Two-sided bounds on the lowest S level of a bulk D⁻ centre with masses 1.02 : 1

Particles 1 and 2 are electrons from different bands, with masses 1.02 and 1, and 3 is a fixed donor. They move in a continuous medium with parabolic bands and 1/r potentials. With ħ = e²/ε = 1,
H = p₁²/2.04 + p₂²/2 − 1/r₁ − 1/r₂ + 1/r₁₂,
where r₁ and r₂ are measured from particle 3.
The S sector has L = 0 and even parity. Its continuum starts at E∞ = −0.51, the 1s energy of the neutral donor (1, 3). Enclose its lowest level E₁, relative to the binding energy B₁ = E∞ − E₁.

Bounds and the final range are rounded outwards (lower ends down, upper ends up). Gaps, shortfalls and percentages come from the printed numbers, unless stated otherwise.

Dropping the repulsion. Removing the positive term 1/r₁₂ lowers every level and leaves the hydrogenic energies −0.51/n₁² − 0.5/n₂², of which those with both particles above 1s lie in the continuum. So E₁ ≥ −1.01000 (1s1s), E₂ ≥ −0.63500 (1s2s) and E₃ ≥ −0.62750 (2s1s). Particle 1's orbital is named first. The radial functions begin 1s ∝ exp(−1.02r₁), 2s ∝ (1 − 0.51r₁) exp(−0.51r₁), 1s ∝ exp(−r₂) and 2s ∝ (1 − 0.5r₂) exp(−0.5r₂).

Bazley's projection. Part of the repulsion can be put back: summed over the lowest j of these states, Cauchy–Schwarz gives 1/r₁₂ ≥ Σ |m⟩(D⁻¹)ₘₙ⟨n| with Dₘₙ = ⟨m|r₁₂|n⟩. For 1s1s, 1s2s and 2s1s,
D ≈ [2.17, −0.453, −0.439; −0.453, 6.21, −0.0451; −0.439, −0.0451, 6.10],
D⁻¹ ≈ [0.475, 0.0349, 0.0344; 0.0349, 0.164, 0.00372; 0.0344, 0.00372, 0.166],
whose diagonal keeps 75%, 78% and 78% of their mean repulsions 0.631, 0.210 and 0.213. Adding such a matrix, unrounded, to the j energies and diagonalizing gives the bounds below, for some of the j tried. States left out keep their energies, and are named in brackets where they set a bound.
j | up to | E₁ ≥ | E₂ ≥
1 | 1s1s | −0.63500 (1s2s) | −0.62750 (2s1s)
2 | 1s2s | −0.62750 (2s1s) | −0.56556 (1s3s)
3 | 2s1s | −0.56556 (1s3s) | −0.55913
5 | 3s1s | −0.55913 | −0.54125 (1s4s)
6 | 1s4s | −0.55912 | −0.53188 (4s1s)
10 | 5s1s | −0.55909 | −0.52021 (1s7s)
13 | 1s9s | −0.55908 | −0.51500 (1s10s)
14 | 1s10s | −0.55908 | −0.51417 (6s1s)

Temple and Lehmann. Take the bound on E₂, rounded down, as ρ = −0.5142. No level lies between E₁ and ρ, so (H − E₁)(H + 0.5142) ≥ 0. Any ψ with ⟨H⟩ < −0.5142 and variance σ² then gives E₁ ≥ ⟨H⟩ − σ²/(−0.5142 − ⟨H⟩). Temple's bound uses the lowest Rayleigh–Ritz function, and Lehmann's the function that maximizes the right-hand side, among
ψ = P(Ω) exp(−1.02r₁ − 0.68r₂) + P(Ω − 1) exp(−0.69r₁ − r₂) + P(Ω − 1) exp(−1.7r₁ − 1.7r₂),
where each P(n) is any polynomial of degree n in r₁, r₂, r₁₂ (absent for n < 0). For φ = exp(−1.02r₁ − 0.68r₂), with θᵢ the angle at particle i,
Hφ/φ ≈ −0.7412 − 0.32/r₂ + 1/r₁₂,
[H, r₁₂]φ/φ ≈ −1.98/r₁₂ + cos θ₁ + 0.68 cos θ₂,
so a factor 1 + 0.505r₁₂ cancels φ's pole at r₁₂ = 0. The table gives the Ritz upper bound, that function's variance, the two lower bounds, and the gap from Lehmann to Ritz.
Ω | terms | Ritz | σ² | Temple | Lehmann | gap/B₁ | seconds
0 | 1 | −0.452 | 0.168 | – | – | – | 0.01
1 | 6 | −0.5277 | 0.00810 | −1.13 | −0.94 | 18 | 0.01
2 | 18 | −0.53258 | 0.001459 | −0.612 | −0.552 | 0.83 | 0.02
3 | 40 | −0.53316 | 2.25e-4 | −0.546 | −0.5349 | 0.075 | 0.05
4 | 75 | −0.53324 | 3.88e-5 | −0.5353 | −0.53345 | 0.0090 | 0.2
5 | 126 | −0.533254 | 7.68e-6 | −0.53366 | −0.533289 | 0.0015 | 0.4
6 | 196 | −0.5332560 | 1.54e-6 | −0.533337 | −0.5332659 | 4.3e-4 | 1
7 | 288 | −0.5332563 | 3.57e-7 | −0.533276 | −0.5332600 | 1.6e-4 | 5
Up to Ω = 0 the Ritz value exceeds −0.5142, so no lower bound is given. Interval arithmetic certifies −0.5332600 ≤ E₁ ≤ −0.5332563, and the upper bound gives the scale B₁ ≈ 0.02326.

A certificate of 10 terms:
ψ = (r₂ − 1.1r₁ + 0.074r₂³ − 0.061r₁²r₁₂) exp(−1.02r₁ − 0.68r₂) + (5.5 + 1.3r₁₂ − 0.51r₁r₂ + 0.35r₁² + 0.66r₂r₁₂) exp(−0.69r₁ − r₂) + (1.8r₁₂) exp(−1.7r₁ − 1.7r₂)
has ⟨H⟩ ≈ −0.5325 and σ² ≈ 6.42e-4. Subtracting 6.42e-4/0.0183 gives E₁ ≥ −0.568, which is 1.5 B₁ short of the upper bound. Refitting without each term in turn, with unrounded coefficients, multiplies the shortfall by 4.5, 3.3, 2.7, 1.4, 42, 5.5, 3.0, 3.0, 5.2, 2.1. With so few terms the bound is still weaker than Bazley's −0.55908.

Uncertified moments of three trial functions for E₁, where a cusp is the mean logarithmic slope of ψ at contact:
function | Ritz, Ω = 1 | Lehmann, Ω = 1 | Ritz, Ω = 7
⟨r₁⟩ | 2.007 | 1.920 | 2.476
⟨r₂⟩ | 2.724 | 2.758 | 2.928
⟨r₁₂⟩ | 3.787 | 3.747 | 4.404
⟨1/r₁₂⟩ | 0.3447 | 0.3473 | 0.3127
cusp in r₁ (Kato's value: −1.02) | −1.072 | −1.057 | −1.020
cusp in r₂ (Kato's value: −1) | −1.055 | −0.9969 | −1.000
cusp in r₁₂ (Kato's value: 0.5050) | 0.364 | 0.408 | 0.503

What mattered for E₁. With the space at Ω = 5 restricted in one way at a time, the unrounded bounds lie this far from the unrounded Ritz value at Ω = 7, in units of B₁:
restriction | terms | Ritz above | Lehmann below
full space | 126 | 9.0e-5 | 0.0014
without exp(−0.69r₁ − r₂) | 91 | 0.0073 | 0.11
without exp(−1.7r₁ − 1.7r₂) | 91 | 2.4e-4 | 0.043
no r₁₂ in P | 51 | 0.57 | 220
even powers of r₁₂ in P | 78 | 0.022 | 17
P linear in r₁₂ | 86 | 7.6e-4 | 0.31
P quadratic in r₁₂ | 108 | 9.8e-5 | 0.012
exact cusps for each exponential | 80 | 2.6e-4 | 0.0079

Lehmann's bound on E₁ at Ω = 5, with other proved values of ρ, each rounded down, and its shortfall from the upper bound −0.5332563:
level that ρ bounds, and how | ρ | E₁ ≥ | shortfall/B₁
E₂, Bazley, j = 6 | −0.53188 | −0.53377 | 0.022
E₂, as above | −0.5142 | −0.533289 | 0.0014

Bazley's slack. At j = 14, with an eigenvector of about 0.888 1s1s − 0.342 1s2s − 0.301 2s1s − 0.038 3s1s + …, the bound E₁ ≥ −0.55908 falls short of the best upper bound by 1.1 B₁. By the unrounded bounds, adding the single state 2s2s recovers 0.028% of the shortfall, 2p2p 5.7%, 2s3s 0.0078%, 2p3p 0.45%, 3s2s 0.0076% and 3p2p 0.49%. These gains needn't add, and these states together recover 8.0%.

What follows. Far out, electron 2 feels no net Coulomb force, yet Ω = 1 already proves binding, and B₁ is 4.56% of |E∞|. These bounds don't exclude a second S level, which would be bound by at most 0.00417. The last 3 columns show how far each lower bound falls short of the best upper one, divided by that level's scale.
k | Bₖ | no repulsion | Bazley | Lehmann
1 | 0.0232563 to 0.0232600 | 20 | 1.1 | 1.6e-4